Is the ground state in a magnetic field rotationally symmetric?

(a) A particle in the plane has H = −∇² − BL + B²r²/4 + v, with L its angular momentum, B = 10 and v = r⁴/4 + 1/r. Let E(m) be its lowest energy with L = m. Without a field the ground state has m = 0. Prove or refute that it still has.
(b) As in (a), with v = r⁴/4 + 8/r.

Bounds are rounded outwards (lower ones down, upper ones up). Differences and percentages come from the rounded numbers as printed.

(a) For ψ = rᵐe^(imθ)f(r) with m ≥ 0, f is a radial function in 2m + 2 dimensions with V = v + B²r²/4 − mB, and E(−m) = E(m) + 2mB.

For m = 4, V = r⁴/4 + 25r² − 40 + 1/r. The state f = e^(−a²r²/2) has ⟨rⁿ⁺²⟩/⟨rⁿ⟩ = (n + 10)/(2a²) and ⟨r⟩ = 315√π/(256a), and kinetic energy 5a². So ⟨H⟩ = 5a² + 15/(2a⁴) + 125/a² − 40 + 35√π·a/128, which has a minimum near a = 2.24, and a = 7/3 gives E(4) ≤ 245/9 + 1215/4802 + 1125/49 − 40 + 245√π/384 < 11.57.

For m = 0, V = r⁴/4 + 25r² + 1/r. For real W(r), integrating ‖ψ′ + Wψ‖² by parts gives H = A†A + U, with A = d/dr + W and U = V + div W − W², where div W = W′ + W/r (it is enough to treat ψ that vanish near r = 0). As A†A ≥ 0, E(0) ≥ inf U, and a number lies under U if the difference can be written with no negative term. With W = ar, U = r⁴/4 + (25 − a²)r² + 2a + 1/r, and inf U is largest near a = 4.51. For W = 4r,
  div W = 8 and W² = 16r²
  U = r⁴/4 + 9r² + 8 + 1/r
  r(U − 47/4) = r⁵/4 + 9r³ − 15r/4 + 1 = (r − 2/5)²(r³/4 + 125r/16 + 25/4) + r⁴/5 + 459r³/400 ≥ 0
so E(0) ≥ 47/4 = 11.75.

So the claim is false. Uncertified, the levels for m = 0 to 5 are 13.678, 12.015, 11.600, 11.437, 11.383 and 11.394. The proved E(0) − E(4) ≥ 11.75 − 11.57 = 0.18 is 7.8% of the numerical difference.

(b) For m = 5, V = r⁴/4 + 25r² − 50 + 8/r. The state f = e^(−a²r²/2) has ⟨rⁿ⁺²⟩/⟨rⁿ⟩ = (n + 12)/(2a²) and ⟨r⟩ = 693√π/(512a), and kinetic energy 6a². So ⟨H⟩ = 6a² + 21/(2a⁴) + 150/a² − 50 + 63√π·a/32, which has a minimum near a = 2.18, and a = 9/4 gives E(5) ≤ 243/8 + 896/2187 + 800/27 − 50 + 567√π/128 < 18.27.

For m = 0, V = r⁴/4 + 25r² + 8/r. With W = ar, U = r⁴/4 + (25 − a²)r² + 2a + 8/r, and inf U is largest near a = 2.71. For W = 3r,
  div W = 6 and W² = 9r²
  U = r⁴/4 + 16r² + 6 + 8/r
  r(U − 1940/81) = r⁵/4 + 16r³ − 1454r/81 + 8 = (r − 2/3)²(r³/4 + r²/3 + 245r/18 + 18) + 49r³/18 ≥ 0
so E(0) ≥ 1940/81 > 23.95.

So the claim is false. Uncertified, the levels for m = 0 to 5 are 30.557, 24.243, 21.410, 19.821, 18.814 and 18.134. The proved E(0) − E(5) ≥ 23.95 − 18.27 = 5.68 is 46% of the numerical difference.